An electron around a charged core in a ring with a magnetic field and a Robin wall: local-energy bounds

In effective atomic units, H = ½(−i∇ + A)² − 1/r acts in the 2D continuum region 1 < r < 4, with ∂ψ/∂r = 0.25ψ at r = 1 and ψ = 0 at r = 4. The vector potential A_φ = ½r describes a uniform field B = 1. States go as e^(imφ). Bound E, the lowest level with m = −1, from both sides. Levels are counted within that sector.

Bounds, including intermediate ones, are rounded outwards (lower ones down, upper ones up). Gaps and shortfalls come from the printed numbers.

Here ½(m/r + A_φ)² = 0.5/r² − 0.5 + 0.125r². Since −1/r − 0.5 + 0.125r² ≥ −1.375, and the lowest level without it is at least 0.4114, E ≥ −0.9636.

Put r = 1 + 3x and write the radial function as f(x). On 0 < x < 1,
  Hf = [−(4 + 24x + 36x²)f″ − (12 + 36x)f′ − (63 + 324x − 162x² − 972x³ − 729x⁴)f]/(72 + 432x + 648x²).
The boundary conditions are f′(0) = (3/4)f(0) and f(1) = 0. If f > 0 inside, E lies between the extremes of the local energy e = Hf/f (Barta). For e to stay finite, f needs f″(1) = −(3/4)f′(1).

For f = a₀ + a₁x + a₂x² + a₃x³ that means 3a₀ − 4a₁ = 0, a₀ + a₁ + a₂ + a₃ = 0 and 3a₁ + 14a₂ + 33a₃ = 0, so f = 76 + 57x − 222x² + 89x³ = (1 − x)(76 + 133x − 89x²). Then e = (−1232 − 6705x + 1221x² + 41418x³ + 56754x⁴ + 3483x⁵ − 21627x⁶)/(1824 + 14136x + 33432x² + 15912x³ − 19224x⁴), which is least at x = 0 and greatest at x = 1, so −77/114 ≤ E ≤ 1.60.

Degree 5 allows:
  f = (1 − x)(16 + 28x − 92x² + 71x³ − 15x⁴) = 16 + 12x − 120x² + 163x³ − 86x⁴ + 15x⁵,
  f′ = 12 − 240x + 489x² − 344x³ + 75x⁴,
  f″ = −240 + 978x − 1032x² + 300x³,
  (72 + 432x + 648x²)·Hf = −192 − 1644x − 1668x² + 20991x³ − 2070x⁴ − 68067x⁵ + 52164x⁶ + 37665x⁷ − 48114x⁸ + 10935x⁹,
  e = (−64 − 612x − 1168x² + 5829x³ + 5139x⁴ − 17550x⁵ − 162x⁶ + 12393x⁷ − 3645x⁸)/(384 + 2976x + 5280x² − 5496x³ − 10008x⁴ + 13176x⁵ − 3240x⁶).
Expand both polynomials in x^j(1 − x)^(8 − j):
j | numerator | denominator | ratio
0 | −64 | 384 | −0.167
1 | −1124 | 6048 | −0.186
2 | −7244 | 36864 | −0.197
3 | −17615 | 110184 | −0.160
4 | −9136 | 172752 | −0.053
5 | 12932 | 149448 | 0.087
6 | 4148 | 73728 | 0.056
7 | −2684 | 21120 | −0.127
8 | 160 | 3072 | 0.052
The denominators are positive, so f has no other zero and e is a weighted mean of the ratios. Rows 2 and 5 prove −0.197 ≤ E ≤ 0.087.

Degree 7 does better:
  f = (1 − x)(56 + 98x − 337x² + 166x³ + 215x⁴ − 253x⁵ + 79x⁶) = 56 + 42x − 435x² + 503x³ + 49x⁴ − 468x⁵ + 332x⁶ − 79x⁷,
  f′ = 42 − 870x + 1509x² + 196x³ − 2340x⁴ + 1992x⁵ − 553x⁶,
  f″ = −870 + 3018x + 588x² − 9360x³ + 9960x⁴ − 3318x⁵,
  (72 + 432x + 648x²)·Hf = −552 − 3054x − 7383x² + 28491x³ + 29775x⁴ − 125580x⁵ − 33549x⁶ + 375264x⁷ − 339795x⁸ − 31266x⁹ + 165240x¹⁰ − 57591x¹¹,
  e = (−184 − 1202x − 3663x² + 5834x³ + 15759x⁴ − 26101x⁵ − 37284x⁶ + 87804x⁷ − 25461x⁸ − 35883x⁹ + 19197x¹⁰)/(1344 + 10416x + 18120x² − 23376x³ − 43728x⁴ + 60744x⁵ + 11904x⁶ − 43272x⁷ + 17064x⁸).
Expand both polynomials in x^j(1 − x)^(10 − j):
j | numerator | denominator | ratio
0 | −184 | 1344 | −0.1369
1 | −3042 | 23856 | −0.1275
2 | −22761 | 172344 | −0.1321
3 | −88822 | 657840 | −0.1350
4 | −185575 | 1457184 | −0.1274
5 | −211981 | 1973304 | −0.1074
6 | −173716 | 1704600 | −0.1019
7 | −131148 | 970008 | −0.1352
8 | −41980 | 362112 | −0.1159
9 | −9604 | 81792 | −0.1174
10 | −1184 | 9216 | −0.1285
Rows 0 and 6, rounded outwards, prove −0.1370 ≤ E ≤ −0.1019. Subdivision sharpens that to −0.1370 ≤ E ≤ −0.1166, with e least at x = 0.

The next level in the sector is Δ ≈ 1.53 higher. Polynomials fitted to flatten e about a numerical solution's energy, checked exactly, give:
degree | lower | upper | gap/Δ | seconds
5 | −0.172 | −0.079 | 0.061 | 0.009
7 | −0.1288 | −0.1249 | 0.0025 | 0.01
9 | −0.1278 | −0.1261 | 0.0011 | 0.02
11 | −0.12702 | −0.12691 | 7.2e-5 | 0.02
14 | −0.1269668 | −0.1269589 | 5.2e-6 | 0.02
17 | −0.12696303 | −0.12696259 | 2.9e-7 | 0.06

At E ≈ −0.1270 the eigenfunction's series begins 1 + 0.75x − 7.86x² + 9.55x³ − 2.54x⁴ + 6.43x⁵, and f/56 begins 1 + 0.75x − 7.77x² + 8.98x³ + 0.875x⁴ − 8.36x⁵. The printed f of degree 7 has ⟨r⟩ ≈ 1.778, against 1.775 for the eigenfunction (both uncertified). Its bounds are 0.013 Δ apart, while its mean energy is only 1.1e-5 Δ above E (from unrounded values). The comparison bound falls short of the best upper bound by 0.55 Δ (potential's minimum).

The sector's lowest level of H + g/r is concave in g, with slope ⟨1/r⟩. Local-energy bounds put it above −0.06605 at g = 0.1, above −0.18819 at g = −0.1 and below −0.12696 at g = 0. The two chords give 0.6091 ≤ ⟨1/r⟩ ≤ 0.6123.